Partition function of an Ising ferromagnet on a prism over an 8-gon

Spins σ = ±1 on sites a to p have H = −ΣJσσ′ over 24 bonds.
J = 1: ab, ah, ai, bc, bj, cd, ck, de, dl, ef, em, fg, fn, gh, go, hp, ij, ip, jk, kl, lm, mn, no, op
Bound ln Z at kT = 2.

Bounds are rounded outwards (lower ones down, upper ones up), and the gaps between them come from the printed numbers.

As a trial state, keep only the tree ah, ai, bc, cd, ck, de, dl, ef, em, fg, fn, gh, go, hp, jk. Correlations multiply along it, with t = tanh(1/2) = 0.4621, so the other bonds' J⟨σσ⟩ are: ab via hgfedc, t⁷; bj via ck, t³; ij via ahgfedck, t⁹; ip via ah, t³; kl via cd, t³; lm via de, t³; mn via ef, t³; no via fg, t³; op via gh, t³. Gibbs–Bogoliubov adds (7t³ + t⁷ + t⁹)/T to 16 ln 2 + 15 ln cosh(1/2), so ln Z ≥ 13.240. Retuning the tree's correlations gives 13.581, with em moving most, to 0.79.

If a random tree contains each bond with probability ρ, then H is the mean of tree models with couplings J/ρ, and convexity bounds ln Z from above. With the two trees
ai, bj, cd, de, ef, em, fg, hp, ij, ip, jk, kl, lm, mn, op
ab, ah, ai, bc, bj, ck, de, dl, fn, gh, go, kl, mn, no, op
equally likely, ln Z ≤ 16 ln 2 + 9 ln cosh(1) + 6 ln cosh(1/2) ≤ 15.716. Over all 150,528 spanning trees, ρ is the effective resistance: 97/168 on ai, bj, ck, dl, em, fn, go, hp; 109/168 on ab, ah, bc, cd, de, ef, fg, gh, ij, ip, jk, kl, lm, mn, no, op. That gives 15.460.

Any n sites can hold Σρ ≤ n − 1, and within that limit the best ρ evens out |J|/ρ. The densest part is the whole graph, with Σ|J| = 24 for 15 tree bonds. So ln Z ≤ 16 ln 2 + 15 ln cosh(4/5) ≤ 15.452, whatever the signs.

Splitting Z by the relative signs of some spins merges them into one, which feels the sum of their fields. Each line bounds one branch's ln Z with its own best ρ, after any constant ΣJσσ′/T among the merged spins.
a = j: field 2b + h + 2i + k; 15 ln 2 + 2 ln cosh(1) + 12 ln cosh(5/6) ≤ 15.024
a = −j: field h − k; 15 ln 2 + 12 ln cosh(3/4) + 2 ln cosh(1/2) ≤ 13.737
a = j = c: field 3b + d + h + 2i + 2k; 14 ln 2 + ln cosh(3/2) + 2 ln cosh(1) + 10 ln cosh(17/20) ≤ 14.6735
a = j = −c: field b − d + h + 2i; 14 ln 2 + ln cosh(1) + 10 ln cosh(4/5) + 2 ln cosh(1/2) ≤ 13.2857
a = −j = c: field b + d + h; 14 ln 2 + 10 ln cosh(3/4) + 3 ln cosh(1/2) ≤ 12.6471
a = −j = −c: field −b − d + h − 2k; 14 ln 2 + ln cosh(1) + 10 ln cosh(4/5) + 2 ln cosh(1/2) ≤ 13.2857
a = j = c = l: field 3b + 2d + h + 2i + 3k + m; 13 ln 2 + 2 ln cosh(3/2) + 2 ln cosh(1) + 8 ln cosh(7/8) ≤ 14.326
a = j = c = −l: field 3b + h + 2i + k − m; 13 ln 2 + ln cosh(3/2) + ln cosh(1) + 8 ln cosh(13/16) + 2 ln cosh(1/2) ≤ 12.934
a = j = −c = l: field b + h + 2i + k + m; 13 ln 2 + ln cosh(1) + 8 ln cosh(13/16) + 3 ln cosh(1/2) ≤ 12.198
a = j = −c = −l: field b − 2d + h + 2i − k − m; 13 ln 2 + 2 ln cosh(1) + 8 ln cosh(7/8) + 2 ln cosh(1/2) ≤ 12.856
a = −j = c = l: field b + 2d + h + k + m; 13 ln 2 + ln cosh(1) + 8 ln cosh(13/16) + 3 ln cosh(1/2) ≤ 12.198
a = −j = c = −l: field b + h − k − m; 13 ln 2 + 8 ln cosh(3/4) + 4 ln cosh(1/2) ≤ 11.558
a = −j = −c = l: field −b + h − k + m; 13 ln 2 + 8 ln cosh(3/4) + 4 ln cosh(1/2) ≤ 11.558
a = −j = −c = −l: field −b − 2d + h − 3k − m; 13 ln 2 + ln cosh(3/2) + ln cosh(1) + 8 ln cosh(13/16) + 2 ln cosh(1/2) ≤ 12.934
The table sums Z over these branches and those of further splits, giving each its own retuned tree for the lower bound. The spins are picked greedily for the upper bound, in an untimed search. Gaps are relative to ln Z − 16 ln 2, which by enumeration is 3.334.
spins merged | ln Z ≥ | ln Z ≤ | gap | time
aj | 13.808 | 15.268 | 44% | 0.1 s
ajc | 13.942 | 15.163 | 37% | 0.2 s
ajcl | 14.050 | 15.064 | 30% | 0.4 s
ajcle | 14.165 | 14.968 | 24% | 0.8 s
ajcleg | 14.312 | 14.733 | 13% | 1 s
ajclegn | 14.386 | 14.554 | 5.0% | 1 s
ajclegnp | 14.423 | 14.424 | 0.030% | 0.4 s

Of eight rings of 4 bonds, none is frustrated. Enumeration gives the levels −24 (×2), −18 (×32), −16 (×88), −14 (×224), … and ln Z = 14.424. Bethe's choice ρ = 1 gives 13.973, which the bounds already show to be too low. At other temperatures, without branching, ln Z is bounded as follows.
T | tree ≥ | exact | reweighted ≤
8 | 11.20 | 11.28 | 11.39
4 | 11.58 | 11.86 | 12.26
1 | 24.71 | 24.75 | 25.30
1/2 | 48.69 | 48.69 | 48.72